Contact forces on a line: energy bounds for AAAABBB with masses 1 : 4

Particles on a continuous line, at zero total momentum, have H = Σpᵢ²/2mᵢ − Σgᵢⱼ δ(xᵢ − xⱼ), with ħ = 1, masses m_A = 1 and m_B = 4, and couplings g_AA = −1, g_AB = 4 and g_BB = −1. Like particles are bosons. Bound the bottom E of the spectrum of AAAABBB, and test its stability.

Bounds given as decimals are rounded outwards (lower ones down, upper ones up), and decimal values of ε down. Percentages come from the printed numbers.

Pairs. If the kinetic energy is shared out as Σaᵢⱼpᵢⱼ², with pᵢⱼ conjugate to xᵢ − xⱼ, each attractive pair contributes at least −g²/4a. With μ the reduced mass, the naive a = 1/(12μ) drops the pairs' overall motion, and Hall and Post's a = (mᵢ + mⱼ)/(2μΣm) does not. Their optimized version also mixes spectators' momenta into each pᵢⱼ (particles are numbered alphabetically). Percentages are gaps to the best upper bound, relative to its size.
The attractive pairs AB get a = 5/48 and E ≥ 12 × (−192/5) = −2304/5 (379%), or a = 25/128 and E ≥ 12 × (−512/25) = −6144/25 (156%). With p₁₅ = (p₁ − p₅)/2 − (29/114)(p₂ + p₃ + p₄) − (10/57)(p₆ + p₇), the shares can be a = 0.29268, rounded down, and E ≥ −164.01 (71%).

Orderings. Cut space into the orderings of the particles, and split each contact's g into shares y and y′ for the two orderings that meet there. In one ordering, give the particles numbers u that step up by y from left to right. Completing the squares |∂ᵢΨ + 2mᵢuᵢΨ|², with Σmu shifted to 0, absorbs those shares and leaves the energy ε = −2[Σmu² − (Σmu)²/Σm], so E ≥ min ε. One choice is y = g/2. Another is Barta's, 2mᵢuᵢ = −∂ᵢ ln ψ for ψ = exp(−Σκᵢⱼ|xᵢ − xⱼ|) with κ = μg, and then ε is ψ's local energy. Mirror images are counted together.
Here κ = −1/2 (AA), 16/5 (AB) and −2 (BB).
ordering | ε for y = g/2 | 2mu from ψ | its ε
AAAABBB | −79/8 | −81/10, −91/10, −101/10, −111/10, 84/5, 64/5, 44/5 | −12613/50
AAABABB | −4927/32 | −81/10, −91/10, −101/10, 52/5, −47/10, 64/5, 44/5 | −8997/50
AAABBAB | −871/8 | −81/10, −91/10, −101/10, 52/5, 32/5, 17/10, 44/5 | −7749/50
AAABBBA | −487/32 | −81/10, −91/10, −101/10, 52/5, 32/5, 12/5, 81/10 | −8869/50
AABAABB | −221/2 | −81/10, −91/10, 4, −37/10, −47/10, 64/5, 44/5 | −6213/50
AABABAB | −12415/32 | −81/10, −91/10, 4, −37/10, 32/5, 17/10, 44/5 | −993/10
AABABBA | −325/2 | −81/10, −91/10, 4, −37/10, 32/5, 12/5, 81/10 | −1217/10
AABBAAB | −663/8 | −81/10, −91/10, 4, 0, 27/10, 17/10, 44/5 | −4549/50
AABBABA | −4719/32 | −81/10, −91/10, 4, 0, 27/10, 12/5, 81/10 | −5669/50
AABBBAA | −17 | −81/10, −91/10, 4, 0, −4, 91/10, 81/10 | −7621/50
ABAAABB | −2223/32 | −81/10, −12/5, −27/10, −37/10, −47/10, 64/5, 44/5 | −4261/50
ABAABAB | −2431/8 | −81/10, −12/5, −27/10, −37/10, 32/5, 17/10, 44/5 | −3013/50
ABAABBA | −3471/32 | −81/10, −12/5, −27/10, −37/10, 32/5, 12/5, 81/10 | −4133/50
ABABAAB | −10023/32 | −81/10, −12/5, −27/10, 0, 27/10, 17/10, 44/5 | −2597/50
ABABABA | −416 | −81/10, −12/5, −27/10, 0, 27/10, 12/5, 81/10 | −3717/50
ABBAAAB | −455/8 | −81/10, −12/5, −32/5, 37/10, 27/10, 17/10, 44/5 | −3013/50
BAAAABB | −247/8 | −44/5, −17/10, −27/10, −37/10, −47/10, 64/5, 44/5 | −3141/50
BAAABAB | −7111/32 | −44/5, −17/10, −27/10, −37/10, 32/5, 17/10, 44/5 | −1893/50
BAABAAB | −221 | −44/5, −17/10, −27/10, 0, 27/10, 17/10, 44/5 | −1477/50
Halving is limited by ABABABA, where u = (0, 2, 4, 6, 8, 10, 12) and E ≥ −2[784 − 96²/16] = −416 (333%). Barta's choice is limited by AAAABBB, and gives E ≥ −12613/50 (162%).

Best shares. Maximizing min ε, with y + y′ ≥ g at each contact, is a convex problem, whose solution is rounded here. The last column compares its multipliers with the orderings' probabilities in the best one-term trial state, each rounded so that they add up to 1.
ordering | y | ε | probability
AAAABBB | −0.5, −0.5, −0.5, 5.22, −0.5, −0.5 | −101.07 | 0.034 / 0.016
AAABABB | −0.5, −0.5, 4, −1.22, 2.68, −0.5 | −101.39 | 0.042 / 0.025
AAABBAB | −0.5, −0.5, 4.46, −0.5, 1.32, 0.37 | −101.16 | 0.055 / 0.040
AAABBBA | −0.5, −0.5, 4.76, −0.5, −0.5, 3.63 | −101.12 | 0.103 / 0.075
AABAABB | −0.5, 2.97, 0, −0.5, 3.15, −0.5 | −101.53 | 0.041 / 0.033
AABABAB | −0.5, 3.3, −0.46, 1.71, 0.85, 0.59 | −101.14 | 0.055 / 0.053
AABABBA | −0.5, 3.51, −0.76, 2.23, −0.5, 3.41 | −101.22 | 0.110 / 0.100
AABBAAB | −0.5, 3.69, −0.5, 2.29, −0.5, 1.05 | −101.55 | 0.057 / 0.062
AABBABA | −0.5, 3.97, −0.5, 1.77, −0.23, 2.95 | −101.33 | 0.120 / 0.117
AABBBAA | −0.5, 4.23, −0.5, −0.5, 4.23, −0.5 | −101.39 | 0.070 / 0.058
ABAAABB | 2.06, 1.03, −0.5, −0.5, 3.5, −0.5 | −101.30 | 0.028 / 0.033
ABAABAB | 2.29, 0.7, −0.5, 2.19, 0.5, 0.84 | −100.89 | 0.039 / 0.053
ABAABBA | 2.46, 0.49, −0.5, 2.72, −0.5, 3.16 | −101.56 | 0.084 / 0.100
ABABAAB | 2.55, 0.31, 0.9, 1.81, −0.5, 1.23 | −101.42 | 0.042 / 0.062
ABABABA | 2.77, 0.03, 1.28, 1.28, 0.03, 2.77 | −100.60 | 0.048 / 0.058
ABBAAAB | 2.93, −0.5, 3.1, −0.5, −0.5, 1.54 | −101.26 | 0.036 / 0.053
BAAAABB | 1.94, −0.5, −0.5, −0.5, 3.8, −0.5 | −101.38 | 0.011 / 0.018
BAAABAB | 1.71, −0.5, −0.5, 2.58, 0.2, 1.07 | −101.62 | 0.016 / 0.028
BAABAAB | 1.45, −0.5, 1.42, 1.42, −0.5, 1.45 | −101.33 | 0.009 / 0.016
So E ≥ −101.62, and with six decimals in y, E ≥ −101.27 (5.4%, 0.2 s).

Upper bounds. The state exp(−Σ c × gap between neighbours) is continuous if each rate c depends only on the two groups that the gap separates, and an ordering then has weight Π1/c, as does its mirror image.
Barta's ψ has c = 81/10 (A|AAABBB), 44/5 (B|AAAABB), 86/5 (AA|AABBB), 21/2 (AB|AAABB), 108/5 (BB|AAAAB), 273/10 (AAA|ABBB), 66/5 (AAB|AABB), 169/10 (ABB|AAAB) and 192/5 (BBB|AAAA), and the weighted mean of its ε gives E ≤ −83.11. Rates (7.4, 14, 15, 15, 24, 24, 18, 21, 33) give −94.57, and a sum of six such terms gives −96.12 (13 s).

Result. The same method bounds the fragments, whose energies are the break-up thresholds. For the whole cluster, −101.27 ≤ E ≤ −96.12. The thresholds obey E(AAABBB) ≥ −75.41, E(AAAABB) ≥ −55.00, E(AAABB) + E(AB) ≥ −49.19 and E(AABBB) + E(AA) ≥ −48.99, and the rest are no lower than the last, so AAAABBB is stable by at least 20.